Error bounds on the dipole moment μ_z of diformamide

Diformamide, C₂H₃NO₂, is the planar all-trans zigzag O–CH–NH–CH–O, numbered 1 to 5 in that order. Its chain bonds lie in the yz plane at ±30° to +y, with the even atoms towards +z, and all its angles are 120°. Its bonds, and their symmetric copies, are O1–C2 = 1.21, C2–N3 = 1.39, C–H = 1.09 and N–H = 1.01 Å. Ĥ is the Coulomb Hamiltonian of 6 π electrons (32 more are frozen) in 5 orbitals: π₁² π₂² π₃² of Hartree–Fock (RHF) in cc-pVDZ, and the 2 virtual π combinations closest to the STO-3G space. Its rounded integrals define a finite-basis problem, not the continuum one. Energies are in mEh, with totals counted from E(RHF) = −281.688 Eh. The Fock levels are π₁ −627 (37% on N3), π₂ −545 (32% each on O1 and O5), π₃ −429 (47% on N3), π₄ 202 (32% each on C2 and C4) and π₅ 291 (30% each on C2 and C4). Percentages are uncertified weights of orbitals on atoms and, below, of vectors in excitations i → a of the RHF determinant (only the largest are listed).

ψ is the lowest of 28 ¹A₁ states (in C₂v), and A is the dipole moment μ_z, Σqz over all charges q, about the centre of nuclear charge (in D). Operators are projected on these states. Atomic orbitals are the valence STO-3G functions, projected on the active orbitals and Löwdin-orthogonalized. Enclose ⟨A⟩ in ψ from the means E, a and standard deviations σ, Δ of Ĥ, A in trial states φ: the normalized Møller–Plesset wavefunctions through a given order. A sharp floor under the second level may be used. Bounds are rounded outwards. Widths are taken from the printed bounds; other table entries, intermediate steps and diagnostics use unrounded values.

As an exception, ratios quoted in the text come from the printed numbers. Bounds on sin θ and the margin after ± are rounded up, and the worst-case cos θ down.

The one-electron matrix of A has the rounded eigenvalues −1.83, −1.75, 1.05, 1.09, 1.59, and the frozen electrons add −1.08. Filling the unrounded ones from either end with 3 pairs gives A₋ = −6.2 ≤ A ≤ A₊ = 6.4. Shell by shell, RHF gives −1.085 (frozen electrons) + 2×0.323 (π₁) + 2×0.179 (π₂) + 2×1.164 (π₃) ≈ 2.25. The determinant's Δ² = 2×1.54² (π₁ → π₅) + 2×1.33² (π₂ → π₄) + … ≈ 2.88², and its σ² = 219² is 23% π₁ π₂ → π₄ π₅, 21% π₂ π₃ → π₄ π₅ and 15% π₂² → π₄². The second ¹A₁ level (61% π₃ → π₅), rounded down, is β = 397. A verified Cholesky factorization of Ĥ − β plus a rank-one term proves that only ψ lies below it (this step needs the whole matrix, and is not timed below).

Write ψ = φ cos θ + χ sin θ, with χ ⊥ φ. Any admixture of levels above β adds to the spread of φ's energy, so (Temple, Eckart) tan θ ≤ σ/(β − E), which for order 1 is 85.69/(397 + 41.7): at worst, sin θ = 0.1918 and cos θ = 0.9814. If B ⪰ 0 has mean b in φ, Cauchy–Schwarz gives ⟨B⟩ ≥ ⟨ψ|B|φ⟩²/b ≥ (b cos θ − Δ sin θ)²/b for a positive bracket (Weinhold). Here a = 2.20 and Δ = 2.677. For B = A + 6.2 the bracket is 8.40×0.9814 − 2.677×0.1918 = 7.73, so ⟨A⟩ ≥ −6.2 + 7.73²/8.40 ≈ 0.9. For B = 6.4 − A the bracket is 4.20×0.9814 − 2.677×0.1918 = 3.61, so ⟨A⟩ ≤ 6.4 − 3.61²/4.20 ≈ 3.3. Without Δ, the bound a ± (A₊ − A₋) sin θ = 2.20 ± 2.42 is 2.0 times as wide.

The same steps for each trial state, with the milliseconds taken to find it, give:
φ | dimension | ms | E | σ | a | Δ | sin θ ≤ | lower | upper
RHF | 1 | <0.1 | 0.0 | 219 | 2.25 | 2.88 | 0.484 | −2.0 | 5.2
order 1 | 16 | <0.1 | −41.7 | 85.7 | 2.20 | 2.68 | 0.192 | 0.9 | 3.3
order 2 | 28 | <0.1 | −48.7 | 39.0 | 2.04 | 2.62 | 0.0873 | 1.52 | 2.52
order 3 | 28 | <0.1 | −50.2 | 18.6 | 1.95 | 2.59 | 0.0416 | 1.71 | 2.17
order 4 | 28 | <0.1 | −50.5 | 9.07 | 1.90 | 2.58 | 0.0203 | 1.79 | 2.01
order 6 | 28 | 0.1 | −50.6 | 2.16 | 1.877 | 2.58 | 0.00484 | 1.851 | 1.902
order 8 | 28 | 0.2 | −50.6 | 0.473 | 1.873 | 2.58 | 0.00106 | 1.867 | 1.879

The RHF value, 2.2466, is first excluded by order 3, and order 8 proves that correlation in this space lowers ⟨A⟩ by 0.367 to 0.380 D. ⟨A⟩ is positive, as order 1 is the first to prove. The width at order 8 is 3.2% of 0.374, the distance from RHF's 2.247 to the uncertified true 1.873.

Diagonalization (uncertified) gives E₀ = −50.57 and ⟨A⟩ = 1.8729, and locates the slack. For some of the trial states, the table compares the bound on sin θ that an exact E₀ would allow with the true value, and then shows what the error χ is made of and how much it changes ⟨A⟩:
φ | E − E₀ | Eckart's √((E − E₀)/(β − E₀)) | true sin θ | χ | unsigned cosine of χ and (A − a)φ | linear term, sin 2θ ⟨χ, Aφ⟩ | ⟨A⟩ − a
order 1 | 8.9 | 0.15 | 0.11 | 64% doubles | 0.55 | −0.32 | −0.33
order 2 | 1.9 | 0.065 | 0.052 | 48% doubles | 0.60 | −0.16 | −0.17
order 3 | 0.40 | 0.030 | 0.024 | 40% doubles | 0.59 | −0.073 | −0.073
order 4 | 0.085 | 0.014 | 0.011 | 35% doubles | 0.54 | −0.030 | −0.030
order 6 | 0.0040 | 0.0030 | 0.0020 | 33% triples | 0.35 | −0.0036 | −0.0036

At order 2, the bound on sin θ is 1.7 times the truth: it allows for an error only 448 above E₀, while the root-mean-square excitation is 746.

With order 8's sin θ ≤ 0.00106, other observables are bounded too:
observable | range | RHF | a | Δ | lower | upper
C4–O5 π bond order, ½(u†v + v†u) summed over spin, for their atomic p_x orbitals u and v, averaged over its C₂v images | [−1, 1] | 0.8616 | 0.8313 | 0.260 | 0.8307 | 0.8319
double occupancy of O1, n↑n↓ in its atomic π orbital, averaged over its C₂v images | [0, 1] | 0.4888 | 0.3804 | 0.337 | 0.3796 | 0.3811

Varying C2–N3, with new orbitals, order 8 gives:
C2–N3 | β − E | σ | sin θ ≤ | range | a | Δ | lower | upper
1.20 Å | 449 | 0.354 | 0.000787 | [−5.9, 6.1] | 1.5667 | 2.59 | 1.5626 | 1.5708
1.39 Å | 448 | 0.473 | 0.00106 | [−6.2, 6.4] | 1.873 | 2.58 | 1.867 | 1.879
1.50 Å | 437 | 0.546 | 0.00125 | [−6.5, 6.6] | 2.122 | 2.56 | 2.115 | 2.129
1.70 Å | 403 | 0.647 | 0.00161 | [−6.9, 7] | 2.645 | 2.51 | 2.636 | 2.653

So ⟨A⟩ rises at each step from 1.20 Å to 1.70 Å.